The mass polarization in the lowest ⁴S° level of Fe²³⁺, from bounds on energies

Fe²³⁺ has three electrons around a clamped point nucleus of charge Z = 26. In the continuum, H = Σᵢ(pᵢ²/2 − 26/rᵢ) + Σᵢ<ⱼ 1/rᵢⱼ hartree. The sector ⁴S° has spin 3/2, L = 0 and odd parity, with multiplets at E₁ ≤ E₂ ≤ …. Enclose the mean of A = Σᵢ<ⱼ pᵢ·pⱼ in the exact state at E₁.

Bounds, including those on the percentage change in the shift, are rounded outwards (lower ones down, upper ones up). Widths and that change come from the printed bounds.

Let E(s) be the lowest ⁴S° level of H + sA. Using the exact state as a trial function for it gives E(s) ≤ E₁ + s⟨A⟩. So an upper bound on E₁ and a lower bound on E(s) confine ⟨A⟩, from below if s > 0 and from above if s < 0. With 300 Gaussians exp(−Σ aᵢⱼ rᵢ·rⱼ) times u·(v × w), with u, v and w linear in the rᵢ, projected on ⁴S°, E₁ ≤ −240.90910242. That state has ⟨A⟩ = 2.710, which isn't a bound. A separate calculation gives E₁ ≥ −240.910 and E₂ ≥ −197.464.

With T the kinetic energy, (Σpᵢ)² ≥ 0 gives A ≥ −T, and Σ(pᵢ − pⱼ)² ≥ 0 gives A ≤ 2T. The virial theorem has ⟨T⟩ = −E₁, so for free −240.910 ≤ ⟨A⟩ ≤ 481.820.

Temple's inequality for H + sA needs a lower bound ρ on its second level. The kinetic energy T + sA is at least (1 − s)T for s > 0, and (1 − 2|s|)T for s < 0. By dilation, −197.464 divided by the same factor will do. It sinks to −240.90910242 at s = 0.18 and s = −0.090, which limits the steps. We reoptimize the Gaussians for each s, and use the form of the inequality that weights the residual by inverse kinetic energy, in ball arithmetic. The sixth column is the width of E(s)'s enclosure divided by the size of s.
s | ρ | E(s) ≤ | E(s) ≥ | ⟨A⟩ | width per step | seconds
−0.05 | −219.405 | −241.31494007 | −241.31502048 | ≤ 8.12 | 0.0016 | 16
−0.02 | −205.692 | −241.00578766 | −241.00579219 | ≤ 4.84 | 2.3×10⁻⁴ | 16
−0.005 | −199.459 | −240.92528677 | −240.92529015 | ≤ 3.238 | 6.8×10⁻⁴ | 17
−0.002 | −198.258 | −240.91494346 | −240.91494599 | ≤ 2.922 | 0.0013 | 16
0.002 | −197.860 | −240.90410197 | −240.90410438 | ≥ 2.499 | 0.0012 | 20
0.005 | −198.457 | −240.89817178 | −240.89817430 | ≥ 2.185 | 5.0×10⁻⁴ | 17
0.02 | −201.494 | −240.89651878 | −240.89652171 | ≥ 0.62 | 1.5×10⁻⁴ | 19
0.05 | −207.857 | −241.03036364 | −241.03037750 | ≥ −2.43 | 2.8×10⁻⁴ | 16

The best steps are 0.002 and −0.002, so 2.499 ≤ ⟨A⟩ ≤ 2.922, a width of 0.18% of the kinetic energy. At s = 0 the same inequality gives E₁ ≥ −240.90910491, a width of only 2.5×10⁻⁶. The upper bounds at s = 0 and ±0.05 bend as −110s², so a step costs about 110|s| + 2.5×10⁻⁶/|s|. That is least at |s| = 1.5×10⁻⁴, where the two sides add up to 0.066, against the actual 0.42.

To first order a nucleus of mass M shifts the level by ⟨(Σpᵢ)²⟩/2M = (−E₁ + ⟨A⟩)/M. With −240.90910491 ≤ E₁ ≤ −240.90910242, the numerator lies in [243.40, 243.84]. In this level, 2p³ at large Z, the momenta are proved to be parallel on average, which adds 1.03 to 1.22% to the shift that reduced masses alone would give.